Conditions for an energy difference from 2-RDM bounds: 6 electrons in 6 orbitals of Mn(CO)₂⁺ with its C4–O5 bond stretched to 1.85 Å

Mn(CO)₂⁺, bent to 120°, with its C4–O5 bond stretched from 1.15 to 1.85 Å. It lies in the xy plane. Bond lengths in Å: Mn–C4 1.91. We keep 6 electrons in 6 localized ROHF/def2-SVP orbitals of the quintet, and freeze the other 46. Filled in the mean field: 1 = π(Mn–C4). Half filled: 2 = dyz(Mn), 3 = dxz(Mn), 4 = dz²(Mn), 5 = d(Mn). Empty: 6 = π*(Mn–C4).

H = Σ h_pq E_pq + ½ Σ (pq|rs)(E_pq E_rs − δ_qr E_ps), where E_pq = a_p†a_q + b_p†b_q, and a and b annihilate up and down electrons. Our bounds are for this finite model, defined by these rounded integrals, with h_pq = h_qp, (pq|rs) = (qp|rs) = (rs|pq) and all others zero. Repulsion integrals under 4 were replaced by their mean field. All energies are in millihartree.
h11 = −3660, h22 = −4227, h33 = −4280, h44 = −4250, h55 = −4121, h66 = −2181, h14 = −53, h15 = −35, h16 = −803, h45 = −19, h46 = −17, h56 = 200
(11|11) = 574, (11|22) = 624, (11|33) = 630, (11|44) = 620, (11|55) = 628, (11|66) = 374, (22|22) = 810, (22|33) = 763, (22|44) = 771, (22|55) = 734, (22|66) = 353, (33|33) = 842, (33|44) = 796, (33|55) = 744, (33|66) = 348, (44|44) = 832, (44|55) = 732, (44|66) = 345, (55|55) = 775, (55|66) = 353, (66|66) = 509
(12|12) = 21, (13|13) = 25, (14|14) = 26, (15|15) = 15, (16|16) = 105, (23|23) = 32, (24|24) = 26, (25|25) = 29, (26|26) = 6, (34|34) = 20, (35|35) = 31, (36|36) = 6, (45|45) = 34, (46|46) = 7, (56|56) = 10
(11|14) = 10, (11|15) = 4, (11|16) = 125, (11|45) = 5, (11|46) = 4, (11|56) = −31, (22|15) = 9, (22|16) = 171, (22|45) = −6, (22|56) = −44, (33|14) = 18, (33|15) = 7, (33|16) = 178, (33|45) = 12, (33|46) = 8, (33|56) = −47, (44|14) = 11, (44|15) = 7, (44|16) = 174, (44|45) = 4, (44|46) = 4, (44|56) = −45, (55|14) = 14, (55|15) = 8, (55|16) = 175, (55|45) = 5, (55|46) = 6, (55|56) = −48, (66|15) = −11, (66|16) = −54, (66|23) = 4, (66|56) = 9
(12|24) = 7, (12|26) = 10, (12|35) = 11, (13|24) = −5, (13|25) = −12, (13|34) = −4, (13|36) = 12, (14|16) = 4, (14|23) = 8, (14|46) = 13, (15|16) = 7, (15|56) = 4, (16|45) = 4, (16|56) = −25, (23|45) = −12, (23|46) = 5, (24|25) = 6, (24|35) = 8, (25|34) = 4, (25|36) = −6, (26|35) = 5, (34|35) = −4

Let Δ be the energy of the lowest triplet with 6 electrons less that of the lowest quintet with 6, which is a spin gap within these orbitals. The difference of two lower bounds only estimates Δ. A rigorous window takes each lower bound against the other state's upper bound, so its width is the sum of the two gaps. Which conditions narrow it? The variational 2-RDM (two-electron reduced density matrix) lower bound, or bootstrap, is a semidefinite program. Its unknowns are the one- and two-body moments (expectation values), and it minimizes ⟨H⟩ under conditions that the true state meets. The moments that it finds, the minimizer, need not be those of any state. They can be taken real, and averaged over spin rotations and the changes of orbitals' signs that leave H unchanged. For an open shell, averaging over rotations makes the program smaller but the bound weaker. We start with the sum rules ⟨N⟩ = 6, ⟨E_pq N⟩ = 6⟨E_pq⟩ and ⟨S²⟩ = 6 for the quintet, or ⟨N⟩ = 6, ⟨E_pq N⟩ = 6⟨E_pq⟩ and ⟨S²⟩ = 2 for the triplet, and with ⟨O†O⟩ ≥ 0 for every O that removes two electrons (the P condition), adds two (Q) or moves one (G). At each step we try further conditions, going on to larger ones, up to a limit, if none gains much. We shortlist them by their results, and from that list keep for both states the cheapest that narrows the window at least two thirds as much as the best. Where a cost differs between the states we give the larger.

For orbital 1, say, n1 = E11, m1 = 2 − n1, q1 = n1 − 1, S1 is its spin, and z1, s1 and d1 project on zero, single and double occupation. Numbers are computed in floating point unless they are called proved. Proved bounds are rounded outwards. Unproved energies and gains can be off by 1 in their last digit, as we round them so that they add up. Working uses the printed numbers, an expectation value given without working uses the unrounded moments, and a 0 may be a small number rounded.

The upper bounds come from trial states. Their main configurations are given as the number of electrons in each orbital, with their weights rounded down.
With 6 electrons, the lowest quintet eigenvector is at −14374.290, with 211110 83.1%, 111111 11.6%, 011112 3.8%, 111120 0.97%, 111102 0.23%, 011121 0.04%.
With 6 electrons, the lowest triplet eigenvector is at −14277.366, with 221100 48.9%, 221010 25.7%, 121110 3.3%, 201120 3.1%, 201210 2.8%, 121101 2.7%.
They put Δ at 96.924.

Step 1. P, Q and G leave gaps of 5.072 and 47.415. So the difference of the two lower bounds has an error of −42.343, and the window on Δ has width 52.487.

We look at the quintet. We show a few of the moments, rounded, in units of 10⁻⁴. We mostly pick ones that differ a lot from the trial state's, or that a test below depends on.
moment | meaning | trial state | minimizer
m1 | holes in π(Mn–C4) | 2074 | 2473
z1 | π(Mn–C4) empty | 393 | 691
S1·S2 | spin correlation of π(Mn–C4) and dyz(Mn) | 248 | 430
S1·S5 | spin correlation of π(Mn–C4) and d(Mn) | 235 | 454
S1·S6 | spin correlation of π(Mn–C4) and π*(Mn–C4) | −37 | −248
E61 | an electron from π(Mn–C4) to π*(Mn–C4) | −1804 | −2003
E61² | a pair from π(Mn–C4) to π*(Mn–C4) | −3592 | −4147
Against the trial state, the minimizer changes the terms of H that move no electrons by +12.31. Among the others, it saves most on moving an electron from π(Mn–C4) to π*(Mn–C4) (−8.41), then a pair from π(Mn–C4) to π*(Mn–C4) (−5.83).

To find the numbered tests, we scan thousands of simple inequalities at the minimizer, and pick a few that it breaks, favouring short ones with a large estimated gain.

(1) The spin of d(Mn) can couple to π(Mn–C4) only while that holds one electron, and S1·S5 is −¾ in a singlet and ¼ in a triplet. So S1·S5 ≤ ¼ s1.
⟨¼ s1 − S1·S5⟩ = ¼(1090) − 454 = −181.5, which is impossible. The trial state gives 87. Mixing in 181.5/268.5 ≈ 68% of the trial state would repair it, so alone it can close at most that much of the gap.

We look at the triplet. The unit is now 10⁻³.
moment | meaning | trial state | minimizer
m2 | holes in dyz(Mn) | 196 | 736
q5 | excess electrons in d(Mn) | −530 | −157
m1q5 | holes in π(Mn–C4) times excess electrons in d(Mn) | −72 | 217
S3·S6 | spin correlation of dxz(Mn) and π*(Mn–C4) | −26 | −122
E61 | an electron from π(Mn–C4) to π*(Mn–C4) | −170 | −212
Against the trial state, the minimizer changes the terms of H that move no electrons by +3.32. Among the others, it saves most on moving an electron from π(Mn–C4) to π*(Mn–C4) (−24.44).

(2) X = m1 − q5 − n6, or 3 less the electrons in π(Mn–C4), d(Mn) and π*(Mn–C4), takes integer values, so X² ≥ X.
⟨X⟩ = ⟨m1 − q5 − n6⟩ = 390 − (−157) − 223 = 324
⟨X²⟩ = ⟨1 + m1 + n6 + 2 z1 − s5 + 2 d6 − 2 m1q5 − 2 m1n6 + 2 q5n6⟩ = 1000 + 390 + 223 + 2(140) − 655 + 2(44) − 2(217) − 2(393) + 2(55) = 216
⟨½X(X − 1)⟩ = ½(216) − ½(324) = −54, which is impossible. The trial state gives 49.

(3) The spin of π*(Mn–C4) can't pair fully with dyz(Mn), dxz(Mn), dz²(Mn) and d(Mn) at once. They have spin j ≤ 2, and its product with a spin ½ is at least −(j + 1)/2. So S6·(S2 + S3 + S4 + S5) ≥ −(3/2) s6.
⟨(3/2) s6 + S2·S6 + S3·S6 + S4·S6 + S5·S6⟩ = (3/2)(134) + (−77) + (−122) + (−75) + (−57) = −130, which is impossible. The trial state gives 32. So alone it can close at most 130/162 ≈ 80% of the gap.

Erdahl's T1 condition is ⟨O†O + OO†⟩ ≥ 0 for any sum O of products of three annihilators. The three-body terms cancel. T2 is like T1, but for products of a creator followed by two annihilators. T2′ extends T2 by letting each of its two squares add its own single annihilators, on any of the same orbitals, to O. Braces limit O to some orbitals. Three sets in braces give the orbitals for each of O's three factors. Doublet or quartet limits O to that spin. We can ask that a few orbitals have a positive reduced density matrix, with only the electron numbers and spins that the other orbitals can complete. Its higher moments are new unknowns, shared with any other condition on those orbitals.
A condition's cost is its number of Lagrange multipliers: one for an equation or inequality, and r(r + 1)/2 for each spin block with r rows, which makes 2034 for P, Q and G. Its gain is the rise in the bound when we add it and solve again.
To search for good orbitals for a type of condition, we estimate the gains of many choices for one state, solve with up to three of the most promising, and list the best for that state. Other candidates may just take the orbitals of a numbered test. In all we solve with 31 conditions, and list 13. From a long list like this one we also drop some at random, but never the best of all for that state.
condition | cost | quintet's gain | triplet's gain | error | width
(1) alone | 1 | 0.237 | 0.000 | −42.580 | 52.250
(3) alone | 1 | 0.182 | 2.078 | −40.447 | 50.227
density matrix of {1,5} | 15 | 0.370 | 0.078 | −42.635 | 52.039
T1 on {1,5,6} | 37 | 0.932 | 1.921 | −41.354 | 49.634
T2 on {1,6} | 39 | 0.000 | 0.079 | −42.264 | 52.408
density matrix of {1,5,6} | 103 | 1.206 | 2.861 | −40.688 | 48.420
T1 on {1,4,5,6} | 220 | 1.835 | 3.303 | −40.875 | 47.349
density matrices of {1,3,6}, {1,4,6} and {2,4,5} | 309 | 1.413 | 1.790 | −41.966 | 49.284
T2′ on {1,3,4}†{1,2}{5,6} | 744 | 0.394 | 0.695 | −42.042 | 51.398
T1 on {1,2,3,4,5} | 875 | 0.326 | 9.828 | −32.841 | 42.333
density matrices of {1,2,3,4} and {1,2,4,6} | 1626 | 2.037 | 9.695 | −34.685 | 40.755
T2′ on {1,3,4}†{1,2}{2,4,5,6} | 1884 | 0.872 | 1.796 | −41.419 | 49.819
doublet T1 | 2485 | 4.995 | 17.738 | −29.600 | 29.754
We keep doublet T1, and the gaps become 0.077 and 29.677.

Step 2. The triplet has the larger gap.
moment | meaning | trial state | minimizer
m2 | holes in dyz(Mn) | 196 | 637
m1n6 | holes in π(Mn–C4) times electrons in π*(Mn–C4) | 204 | 385
S2·S3 | spin correlation of dyz(Mn) and dxz(Mn) | 0 | 127
S2·S6 | spin correlation of dyz(Mn) and π*(Mn–C4) | −2 | −84
E61 | an electron from π(Mn–C4) to π*(Mn–C4) | −170 | −221

The negative eigenvalues of the whole T1 matrix, over spin orbitals, add up to −483 in those units, with most weight on products of the orbitals 156 (32%), 136 (29%), 126 (27%) and 146 (3%). Those of T2 add up to −2518, led by 1†14 (8%), 1†13 (8%), 1†15 (7%) and 1†12 (7%).

(4) The spin of π*(Mn–C4) can't pair fully with dyz(Mn), dxz(Mn) and d(Mn) at once. They have spin j ≤ 3/2. So S6·(S2 + S3 + S5) ≥ −(5/4) s6.
⟨(5/4) s6 + S2·S6 + S3·S6 + S5·S6⟩ = (5/4)(124) + (−84) + (−90) + (−63) = −82, which is impossible. The trial state gives 36. So alone it can close at most 82/118 ≈ 69% of the gap.

(5) An odd number of electrons in π(Mn–C4), d(Mn) and π*(Mn–C4) leaves a net spin. With Y = m1 − q5 − n6 and T = S1 + S5 + S6, Y + 2Tz is odd, so its square is at least 1, and averaging over rotations gives 3Y² + 4T² ≥ 3.
⟨Y²⟩ = ⟨1 + m1 + n6 + 2 z1 − s5 + 2 d6 − 2 m1q5 − 2 m1n6 + 2 q5n6⟩ = 1000 + 396 + 214 + 2(142) − 577 + 2(45) − 2(16) − 2(385) + 2(−84) = 437
⟨T²⟩ = ⟨¾ s1 + ¾ s5 + ¾ s6 + 2 S1·S5 + 2 S1·S6 + 2 S5·S6⟩ = ¾(111) + ¾(577) + ¾(124) + 2(−70) + 2(−27) + 2(−63) = 289
⟨3Y² + 4T² − 3⟩ = 3(437) + 4(289) − 3000 = −533, which is impossible. The trial state gives 453. So alone it can close at most 533/986 ≈ 54% of the gap.

We solve with 17 conditions, and list 10.
condition | cost | quintet's gain | triplet's gain | error | width
(4) alone | 1 | 0.000 | 1.544 | −28.056 | 28.210
(5) alone | 1 | 0.000 | 0.303 | −29.297 | 29.451
density matrix of {1,5,6} | 103 | 0.025 | 0.741 | −28.884 | 28.988
T1 on {6}{1,2,3,4}{1,3,4,5} | 331 | 0.000 | 3.515 | −26.085 | 26.239
T2 on {1,6}†{1,6}{1,3,4,5} | 570 | 0.000 | 0.617 | −28.983 | 29.137
density matrix of {2,3,5,6} | 813 | 0.031 | 2.927 | −26.704 | 26.796
T1 on {1,2,3,5,6} | 875 | 0.000 | 2.115 | −27.485 | 27.639
density matrices of {1,3,4,6} and {1,4,5,6} | 1626 | 0.072 | 6.561 | −23.111 | 23.121
all of T1 | 2695 | 0.000 | 4.393 | −25.207 | 25.361
T2′ on {1,4,5,6}†{2,3}{1,4,5,6} | 3454 | 0.006 | 3.269 | −26.337 | 26.479
We keep the density matrices of {1,3,4,6} and {1,4,5,6}, and the gaps become 0.005 and 23.116.

Step 3. The triplet has the larger gap.
moment | meaning | trial state | minimizer
m2 | holes in dyz(Mn) | 196 | 643
m2n6 | holes in dyz(Mn) times electrons in π*(Mn–C4) | 29 | 165
S2·S6 | spin correlation of dyz(Mn) and π*(Mn–C4) | −2 | −105
S3·S4 | spin correlation of dxz(Mn) and dz²(Mn) | 148 | 18
E61 | an electron from π(Mn–C4) to π*(Mn–C4) | −170 | −211

(6) An odd number of electrons in π(Mn–C4), dyz(Mn) and π*(Mn–C4) leaves a net spin. With Y = m1 + m2 − n6 − 1 and T = S1 + S2 + S6, Y + 2Tz is odd, so 3Y² + 4T² ≥ 3.
⟨Y²⟩ = ⟨1 − m1 − m2 + 3 n6 + 2 z1 + 2 z2 + 2 d6 + 2 m1m2 − 2 m1n6 − 2 m2n6⟩ = 1000 − 370 − 643 + 3(209) + 2(92) + 2(33) + 2(42) + 2(238) − 2(336) − 2(165) = 422
⟨T²⟩ = ⟨¾ s1 + ¾ s2 + ¾ s6 + 2 S1·S2 + 2 S1·S6 + 2 S2·S6⟩ = ¾(185) + ¾(578) + ¾(126) + 2(−80) + 2(−14) + 2(−105) ≈ 269
⟨3Y² + 4T² − 3⟩ = 3(422) + 4(269) − 3000 = −658, which is impossible. The trial state gives 292. So alone it can close at most 658/950 ≈ 69% of the gap.

(7) W = 3 S2·S6 + 2 S3·S6 vanishes unless π*(Mn–C4) has an unpaired electron. If only orbital 2 has one too, W ≥ −9/4, and if only 3 has, W ≥ −3/2. If both have, W is 5/4 in the quartet and −5/4 ± ½√7 in the doublets. So, rounding down, W ≥ −(21/8) s6.
⟨(21/8) s6 + 3 S2·S6 + 2 S3·S6⟩ = (21/8)(126) + 3(−105) + 2(−61) ≈ −106, which is impossible. The trial state gives 94. So alone it can close at most 106/200 ≈ 53% of the gap.

We solve with 11 conditions, and list 9.
condition | cost | quintet's gain | triplet's gain | error | width
(6) alone | 1 | 0.000 | 0.543 | −22.568 | 22.578
(7) alone | 1 | 0.000 | 0.727 | −22.384 | 22.394
density matrix of {1,2,6} | 103 | 0.003 | 0.655 | −22.459 | 22.463
(7) for every choice of orbitals | 120 | 0.000 | 0.727 | −22.384 | 22.394
density matrices of {1,2,6}, {2,3,6}, {2,4,6} and {2,5,6} | 412 | 0.004 | 1.485 | −21.630 | 21.632
T2 on {2,3,5,6} | 2380 | 0.000 | 0.519 | −22.592 | 22.602
all of T1 | 2695 | 0.000 | 1.980 | −21.131 | 21.141
quartet T2 on {2,3,4,5,6}†{1,3,4,5,6}{2,3,4,5,6} | 2850 | 0.000 | 1.246 | −21.865 | 21.875
T2 on {1,2,3,4,5} | 9150 | 0.000 | 1.608 | −21.503 | 21.513
We keep the density matrices of {1,2,6}, {2,3,6}, {2,4,6} and {2,5,6}, and the gaps become 0.001 and 21.631.

In one more step we solve with 3 conditions, but the one that we would keep narrows the window by only 7%. We stop without it.

For comparison, P, Q and G would leave 0.077 and 25.284 with all of T1 at a cost of 2695, or 0.002 and 12.378 with all of T2′ at a cost of 30201.

For the member of the multiplet with Sz = S, which S₊ annihilates, instead of the average over rotations, P, Q and G alone would cost 5772 and leave an energy gap of 0.000 for the quintet and 12.471 for the triplet.

For the conditions that we kept, the Lagrange multipliers write H as a constant plus terms with nonnegative expectation values (a sum-of-squares certificate, too long to print). Rounding them and the trial states, checking in exact arithmetic and rounding the result outwards proves −14374.291 ≤ E(quintet) ≤ −14374.289 and −14298.997 ≤ E(triplet) ≤ −14277.365.
So 75.292 ≤ Δ ≤ 96.926.